Bottom of the lowest band, from local energies, in a simple cubic lattice with space group P4̄3n

A particle in the infinite continuum has H = −∇² + V, where

V = 2 C₁ − 5 C₂ + 3 C₃
C₁ = cos 2x cos y − cos 2x cos z + cyclic
C₂ = cos 2x cos y cos z + cyclic
C₃ = sin 2x sin y sin z + cyclic

Lengths are in units of a/2π and energies of (2πħ/a)²/2m, for a cube of side a. Reciprocal vectors G = (h, j, l) have integer entries, and |G|² = h² + j² + l². Bound the least energy E₀, which is measured from V's mean. “+ cyclic” adds the two images, under x → y → z → x, of all the terms before it in its sum.

Bounds are rounded outwards (lower ones down, upper ones up). Percentages come from the printed numbers.

Term by term V ≥ −(2×6 + 5×3 + 3×3) = −36, and subdividing the cell proves V ≥ v = −15.1. To improve on E₀ ≥ −15.1, write H = (∇ + ∇S)†·(∇ + ∇S) + ε, with S real and periodic. Here ε = V + ∇²S − |∇S|² is the local energy of exp(−S). The first term is nonnegative and annihilates exp(−S), so min ε ≤ E₀ ≤ max ε (Barta).

Build S from C₁, C₂ and C₃. Each symmetrized wave C below has −∇²C = tC, so its coefficient in ∇Cᵢ·∇Cⱼ is that in CᵢCⱼ times (tᵢ + tⱼ − t)/2.

wave | t | size at most
C₁ | 5 | 6
C₂ | 6 | 3
C₃ | 6 | 3
C₄ = cos(x + y) + cos(x − y) + cyclic | 2 | 6
C₅ = cos 2x + cos 2y + cos 2z | 4 | 3
C₆ = cos(2x + 2y) + cos(2x − 2y) + cyclic | 8 | 6
C₇ = cos 3x cos y + cos 3x cos z + cyclic | 10 | 6
C₈ = cos 2x cos 2y cos 2z | 12 | 1
C₉ = cos 3x cos 2y − cos 3x cos 2z + cyclic | 13 | 6
C₁₀ = cos 3x cos 2y cos z + cos 3x cos y cos 2z + cyclic | 14 | 6
C₁₁ = cos 4x + cos 4y + cos 4z | 16 | 3
C₁₂ = cos 4x cos y − cos 4x cos z + cyclic | 17 | 6
C₁₃ = cos 4x cos y cos z + cyclic | 18 | 3
C₁₄ = cos(3x + 3y) + cos(3x − 3y) + cyclic | 18 | 6
C₁₅ = cos 4x cos 2y + cos 4x cos 2z + cyclic | 20 | 6
C₁₆ = cos 4x cos 2y cos z − cos 4x cos y cos 2z + cyclic | 21 | 6
C₁₇ = sin 4x sin 2y sin z − sin 4x sin y sin 2z + cyclic | 21 | 6
C₁₈ = cos 3x cos 3y cos 2z + cyclic | 22 | 3
C₁₉ = sin 3x sin 3y sin 2z + cyclic | 22 | 3
C₂₀ = cos 4x cos 2y cos 2z + cyclic | 24 | 3
C₂₁ = sin 4x sin 2y sin 2z + cyclic | 24 | 3

C₁² = 3/2 − (3/4) C₄ + (1/2) C₅ + 2 C₂ − (1/2) C₆ − (1/2) C₇ − 3 C₈ + C₁₀ + (1/2) C₁₁ − C₁₃ − (1/4) C₁₄ + (1/4) C₁₅, so |∇C₁|² = 15/2 − 3 C₄ + (3/2) C₅ + 4 C₂ − (1/2) C₆ + 3 C₈ − 2 C₁₀ − (3/2) C₁₁ + 4 C₁₃ + C₁₄ − (5/4) C₁₅
C₁C₂ = (1/2) C₁ − (1/4) C₉ − (1/4) C₁₂ + (1/4) C₁₆, so ∇C₁·∇C₂ = (3/2) C₁ + (1/4) C₉ + (3/4) C₁₂ − (5/4) C₁₆
C₁C₃ = (1/4) C₁₇, so ∇C₁·∇C₃ = −(5/4) C₁₇
C₂² = 3/8 + (1/8) C₄ + (1/4) C₅ + (1/4) C₂ + (1/16) C₆ + (1/4) C₇ + (1/4) C₁₀ + (1/8) C₁₁ + (1/8) C₁₄ + (1/8) C₁₅ + (1/4) C₁₈ + (1/8) C₂₀, so |∇C₂|² = 9/4 + (5/8) C₄ + C₅ + (3/4) C₂ + (1/8) C₆ + (1/4) C₇ − (1/4) C₁₀ − (1/4) C₁₁ − (3/8) C₁₄ − (1/2) C₁₅ − (5/4) C₁₈ − (3/4) C₂₀
C₂C₃ = −(1/4) C₃ + (1/4) C₁₉ + (1/8) C₂₁, so ∇C₂·∇C₃ = −(3/4) C₃ − (5/4) C₁₉ − (3/4) C₂₁
C₃² = 3/8 + (1/8) C₄ − (1/4) C₅ − (1/4) C₂ + (1/16) C₆ − (1/4) C₇ + (1/4) C₁₀ − (1/8) C₁₁ + (1/8) C₁₄ + (1/8) C₁₅ − (1/4) C₁₈ − (1/8) C₂₀, so |∇C₃|² = 9/4 + (5/8) C₄ − C₅ − (3/4) C₂ + (1/8) C₆ − (1/4) C₇ − (1/4) C₁₀ + (1/4) C₁₁ − (3/8) C₁₄ − (1/2) C₁₅ + (5/4) C₁₈ + (3/4) C₂₀

For S = s₁C₁ + s₂C₂ + s₃C₃, ε has mean −7.5 s₁² − 2.25 s₂² − 2.25 s₃², and its terms include C₁ times 2 − 5 s₁ − 3 s₁s₂, C₂ times −5 − 6 s₂ − 4 s₁² − 0.75 s₂² + 0.75 s₃² and C₃ times 3 − 6 s₃ + 1.5 s₂s₃.

The coefficients 0.4, −5/6 and 0.5 would make ∇²S cancel V. Tuned for a term-by-term estimate, S = 0.042 C₁ − 0.45 C₂ + 0.45 C₃ gives
ε = −0.92448 + 1.8467 C₁ − 2.307056 C₂ − 0.00375 C₃ − 0.247833 C₄ − 0.002646 C₅ − 0.049743 C₆ − 0.005292 C₈ + 0.00945 C₉ + 0.104778 C₁₀ + 0.002646 C₁₁ + 0.02835 C₁₂ − 0.007056 C₁₃ + 0.150111 C₁₄ + 0.204705 C₁₅ − 0.04725 C₁₆ + 0.04725 C₁₇ − 0.50625 C₁₉ − 0.30375 C₂₁.
The waves add up to at most 25.822 in size, so E₀ ≥ −26.75, which is no better than v.

Tuned for the true minimum, S = 0.26 C₁ − 0.51 C₂ + 0.16 C₃ gives
ε = −1.149825 + 1.0978 C₁ − 2.386275 C₂ + 1.9176 C₃ + 0.0242375 C₄ − 0.3359 C₅ − 0.0019125 C₆ − 0.058625 C₇ − 0.2028 C₈ + 0.0663 C₉ + 0.206625 C₁₀ + 0.160025 C₁₁ + 0.1989 C₁₂ − 0.2704 C₁₃ + 0.0395375 C₁₄ + 0.22735 C₁₅ − 0.3315 C₁₆ + 0.104 C₁₇ + 0.293125 C₁₈ − 0.204 C₁₉ + 0.175875 C₂₀ − 0.1224 C₂₁.
Subdivision proves −6.31 ≤ ε ≤ 4.8 everywhere.

Since min ε is concave in S, it can be maximized numerically, and then proved by subdivision. The listed waves join S in order of their terms' sizes in the last ε above. The shortfall is measured from the upper end of −4.689 ≤ E₀ ≤ −4.688, which Ritz's method and a Schur complement give in 577 fully symmetric functions (the ground state is positive, so it has that symmetry).

waves in S | rounded coefficients of C₁, C₂, C₃ | E₀ ≥ | relative shortfall | time
C₁, C₂ and C₃ | 0.25, −0.51, 0.17 | −6.30 | 34% | 1.5 s
+ C₁₅, C₁₆ | 0.28, −0.60, 0.24 | −5.98 | 28% | 0.5 s
+ C₅, C₁₀, C₁₂ | 0.33, −0.72, 0.16 | −5.27 | 12% | 0.5 s
+ C₁₃, C₁₇, C₁₈, C₁₉, C₂₀ | 0.28, −0.71, 0.16 | −5.11 | 9.0% | 0.8 s
+ C₄, C₆, C₇, C₈, C₉, C₁₁, C₁₄, C₂₁ | 0.38, −0.57, 0.18 | −4.84 | 3.2% | 0.9 s

Add one wave to C₁, C₂ and C₃ and optimize again, for six of the 18 others. C₅ with a rounded coefficient of −0.15 gives E₀ ≥ −5.82 (removing 30% of the shortfall), C₁₂ with 0.014 gives −6.14 (9.9%) and C₁₆ with −0.018 gives −6.15 (9.3%). C₁₀, C₁₅ and C₁₈ each remove little or nothing.

Second-order perturbation theory gives −2²×(3/2)/5 − 5²×(3/8)/6 − 3²×(3/8)/6 ≈ −3.325, which is provably too high, by about 29% of |E₀|.